Bounds from concavity in the Kondo lattice model on the frustrated diamond chain at n = 2/3

Spin-½ electrons move on an infinite one-dimensional lattice with sites A, B and C in each cell. Each site i also has a localized spin ½, labelled i′. Each cell's bonds, with the far end's cell offset in brackets, are of two types:
  α (sides): A–B, A–C, B–A(1), C–A(1), with t = 1
  β (short diagonals): B–C, with t = −1
Coordination numbers are 4 for A, and 3 for B and C.

  H = −Σ_bonds t T_ij + Σ_sites J_K S_i·S_i′,

with T_ij = Σ_σ (c†_iσ c_jσ + h.c.), n_i = n_i↑ + n_i↓ and S_i the spin at i. Here J_K = 0.5. There are n = 2/3 electrons per site, or 2 per cell, and e is the ground-state energy per site. What do energy bounds at other values of J_K prove about w = ⟨∂H/∂J_K⟩ per site, in any ground state at J_K = 0.5?

Bounds on e and w are rounded outwards (lower ones down, upper ones up). Gaps come from the printed numbers.

Here w = (1/3)⟨S_i·S_i′ on A⟩ + (2/3)⟨S_i·S_i′ on B and C⟩, averaged over equivalent terms. The ground state at J_K = 0.5 is a trial state at any other J_K, so e(J_K) ≤ e(0.5) + (J_K − 0.5)w. A lower bound at a larger J_K therefore limits w from below, and one at a smaller J_K from above.

Lower bounds come from Anderson's argument. In a symmetry-averaged state equivalent terms have equal means, so one cell of H − μ Σ n_i has the same mean as any cluster operator h with the same total coefficient for each type of term. That mean is at least the lowest level of h over all particle numbers. The equivalent sites are B ~ C. The coefficients are optimized on the sites A0 B0 C0, and then on A0 B0 C0 A1 B1, there with T_ij and S_i·S_j allowed on further pairs, in 6 s a point. Sites are named by position, so B1 is site B of cell 1. Upper bounds are from matrix-product states of bond dimension up to 56. The gap between the two is given relative to the energy that the upper bound gains over uncorrelated sites, filled at random so as to minimize just the on-site terms.

At J_K = 0.5, with sites numbered from 1 as listed, the coefficients on three sites, at μ = −1.245, round to
  h = −4(T_12 + T_13)/2 + T_23 + 0.5 S_1·S_1′ + (S_2·S_2′ + S_3·S_3′)/2 + 1.245 n_1 + 2.49(n_2 + n_3)/2.
With 0, 1, 2, … electrons the lowest levels are about 0.00, −1.38, −2.297, −2.295, −1.78, 2.63, 7.47. The proved minimum gives e ≥ [−2.2969 − 1.245 × 2]/3 ≥ −1.596.

At J_K = 1, the coefficients on three sites, at μ = −1.42, round to
  h = −4(T_12 + T_13)/2 + T_23 + S_1·S_1′ + 2(S_2·S_2′ + S_3·S_3′)/2 + 1.42 n_1 + 2.84(n_2 + n_3)/2.
The levels are about 0.00, −1.48, −2.140, −2.135, −1.14, 3.26, 8.52. The proved minimum gives e ≥ [−2.1405 − 1.42 × 2]/3 ≥ −1.661.

The table's other lower bounds, including all those on 5 sites, come from separate certificates that are not shown. Unless stated otherwise, what follows uses the better lower bound in each row.
J_K | lower bound, 3 sites | lower bound, 5 sites | upper bound | uncorrelated sites | gap
0 | −1.582 | −1.198 | – | – | –
0.125 | −1.583 | −1.215 | – | – | –
0.25 | −1.585 | −1.236 | −1.092 | −0.125 | 15%
0.375 | −1.589 | −1.258 | – | – | –
0.5 | −1.596 | −1.283 | −1.146 | −0.250 | 15%
0.75 | −1.619 | −1.340 | – | – | –
1 | −1.661 | −1.407 | −1.288 | −0.500 | 15%
1.5 | −1.802 | −1.569 | – | – | –
2 | −1.990 | −1.761 | – | – | –

The chords from J_K = 0.5 are:
  to 0: w ≤ (−1.146 + 1.198)/0.5 ≤ 0.104
  to 0.125: w ≤ (−1.146 + 1.215)/0.375 ≤ 0.184
  to 0.25: w ≤ (−1.146 + 1.236)/0.25 ≤ 0.360
  to 0.375: w ≤ (−1.146 + 1.258)/0.125 ≤ 0.896
  to 0.75: w ≥ (−1.340 + 1.146)/0.25 ≥ −0.776
  to 1: w ≥ (−1.407 + 1.146)/0.5 ≥ −0.522
  to 1.5: w ≥ (−1.569 + 1.146) ≥ −0.423
  to 2: w ≥ (−1.761 + 1.146)/1.5 ≥ −0.410
So −0.410 ≤ w ≤ 0.104, from J_K = 2 and 0. The trial state has −0.240 (uncertified). With three sites the range is −0.563 to 0.872. The short chord to 0.75 is not the best, and over so small a step the gap 0.137 amounts to 0.55 in w.

At J_K = 0.25 the best chords go to 1.5 and 0: w ≥ (−1.569 + 1.092)/1.25 ≥ −0.382 and w ≤ (−1.092 + 1.198)/0.25 ≤ 0.424, against −0.183 in the trial state.
At J_K = 1 the best chords go to 2 and 0: w ≥ (−1.761 + 1.288) ≥ −0.473 and w ≤ (−1.288 + 1.198) ≤ −0.090, against −0.325 in the trial state.
These two ranges overlap, so they do not prove that w changes at all. Concavity also fills in the table: e(0.625) is at least the average of −1.283 and −1.340, so at least −1.312, and at most −1.146 + 0.125 × (0.104) ≤ −1.133.